Five neutrons in the 0h11/2 shell with a Gaussian force: bounds on the lowest I = 27/2 level

Five neutrons occupy one j = 11/2 orbit, a finite basis of 12 states, as in the simplest model of ¹²⁵Sn on a ¹²⁰Sn core. In MeV,
H = −2 n₀ − 1.82 n₂ − 1.52 n₄ − 1.26 n₆ − 1.16 n₈ − 1.34 n₁₀,
where n_J counts the pairs of angular momentum J = 0, 2, …, 10. The pair energies come, scaled and rounded, from an attraction ∝ exp(−r²/μ²) that is the same in all partial waves, with μ = 2 in units of the oscillator length. Bound E, the lowest of the two levels with total spin I = 27/2.

Bounds are rounded outwards (lower ones down, upper ones up), and the certificate's collected terms down. Gaps and percentages come from the printed numbers.

⟨H⟩ depends only on the mean n_J ≥ 0, so minimizing it under any conditions that every state obeys bounds E from below. There are 5·4/2 = 10 pairs, so E ≥ 10·(−2) = −20. Written as a sum over pairs, I² fixes X = 6 n₂ + 20 n₄ + 42 n₆ + 72 n₈ + 110 n₁₀ at I(I + 1) + 5·3·j(j + 1) = 783/4 + 2145/4 = 732. These sum rules give −15.608, at n₀ = 184/55 and n₁₀ = 366/55.

The square of the rank-k multipole operator (k = 2, …, 11) can't be negative. Recoupled into pairs, it is G_k = 5 + 2 Σ R_k(J) n_J ≥ 0, with R_k(J) = −12{11/2 11/2 J; 11/2 11/2 k} (a 6j symbol). With v particles unpaired (the seniority), the quasi-spin Casimir gives n₀ = (5 − v)(9 − v)/24. The levels divide into 1 with v = 3 and 1 with v = 5, so n₀ ≤ 1/2.

Of these 11 inequalities the minimum violates six. Each step imposes the violated one that raises the bound most. Only the closest runners-up are named, and bounds come from the unrounded minima.
1. G₃ = 5 − (6006 n₀ + 3198 n₂ − 1058 n₄ − 2730 n₆ + 294 n₈ + 2574 n₁₀)/3003 is −7.39 there. Imposing G₃ ≥ 0 gives E ≥ −14.369, at n₂ ≈ 0.856, n₄ ≈ 3.10 and n₁₀ ≈ 6.04. In its place, G₅ (which was −6.1) would give −15.155, n₀ ≤ 1/2 would give −15.175 and G₁₁ (which was −1.7) would give −15.251.
2. G₄ = 5 + (6006 n₀ + 1614 n₂ − 2593 n₄ − 525 n₆ + 2373 n₈ − 2871 n₁₀)/3003 is −3.0 there. Imposing G₄ ≥ 0 gives E ≥ −14.247, at n₀ ≈ 1.06, n₄ ≈ 1.55, n₆ ≈ 1.65 and n₁₀ ≈ 5.74.
3. G₅ = 5 − (14586 n₀ − 102 n₂ − 5695 n₄ + 4953 n₆ − 2445 n₈ + 4851 n₁₀)/7293 is −0.85 there. Imposing G₅ ≥ 0 gives E ≥ −14.222, at n₀ ≈ 0.0394, n₂ ≈ 1.88, n₄ ≈ 0.315, n₆ ≈ 2.05 and n₁₀ ≈ 5.71. In its place, n₀ ≤ 1/2 would give −14.233.
Now all 11 hold. For a certificate, subtract the conditions with rounded multipliers, collect terms, and give all 10 pairs the lowest coefficient:
H ≥ H − 0.2227 G₃ − 0.08284 G₄ − 0.0296 G₅ − 0.005553 (X − 732)
≥ 2.38909 − 1.66108 n₀ − 1.66110 n₂ − 1.66111 n₄ − 1.66110 n₆ − 1.61340 n₈ − 1.66106 n₁₀
≥ 2.38909 − 10·1.66111 ≥ −14.223. The unrounded certificate, which isn't printed, proves the stronger −14.222.
Leaving out one group at a time, the linear program falls to −15.175 without the odd-rank G_k and to −14.369 without the even-rank G_k, and can spare seniority.

Trial states in this sector bound E from above. The one of seniority 3, with n_J ≈ 0.50, 0.56, 0.69, 1.34, 2.68, 4.24, gives E ≤ −13.534. One of greatest G₂, with n_J ≈ 0.42, 0.41, 1.19, 1.27, 2.25, 4.46, gives E ≤ −13.583. The best I = 27/2 vector in 5 determinants (3 ms), with n_J ≈ 0.45, 0.44, 1.08, 1.28, 2.31, 4.43, gives E ≤ −13.586. The best vector's excess of 0.637 MeV over −14.223 comes from the certificate's terms (multiplier times value in the unrounded state), led by 0.2227·1.15 for G₃ (40%), 0.08284·2.56 for G₄ (33%), 0.04771·2.31 for n₈ (17%) and 0.0296·1.91 for G₅ (9%). The other 1% is rounding.

For O of the form a†a†a† (T1) or a†a†a (T2), the three-body terms of O†O + OO† ≥ 0 cancel, which leaves 28 matrix conditions on the n_J, of size ≤ 6. Step 3 violates 13, above all T2 at rank 5/2. That one implies −7 n₀ + 40 n₂ + 47 n₄ + 22 n₆ + 166 n₈ − 93 n₁₀ ≥ 0, where step 3 has −396, and this cut alone gives −13.951. With all 28, a minimum (uncertified) has n_J ≈ 0.50, 0.43, 1.19, 1.22, 2.08, 4.59.
conditions | E ≥ | gap | time
sum rules | −15.608 | 241% | <1 ms
linear program | −14.222 | 76% | <1 ms
+ T1 | −14.049 | 55% | 10 ms
+ T2 | −13.677 | 11% | 40 ms
Gaps to the upper bound are shares of the 0.84 MeV spread of the pair energies. So −13.677 ≤ E ≤ −13.586 MeV, with the lower bound from the T2 row, whose own certificate isn't printed.

Nearby spins have these numbers of levels, two lower bounds and upper bound.
I | levels | linear program | + T1, T2 | E ≤
19/2 | 4 | −14.704 | −14.219 | −14.037
21/2 | 3 | −14.601 | −14.100 | −13.745
23/2 | 3 | −14.488 | −13.970 | −13.832
25/2 | 2 | −14.354 | −13.819 | −13.423
27/2 | 2 | −14.222 | −13.677 | −13.586
29/2 | 1 | −14.049 | −13.503 | −12.939
31/2 | 1 | −13.863 | −13.328 | −13.239
35/2 | 1 | −13.452 | −12.914 | −12.849
A further trial vector, of unrestricted spin, puts the ground state at or below −14.515. Run on all 17 possible spins, listed or not, the linear program leaves I ≤ 21/2 for it, the least bound among the rest being −14.488 at I = 23/2. Adding T1 and T2 leaves I ≤ 11/2, the least bound among the rest being −14.507 at I = 13/2.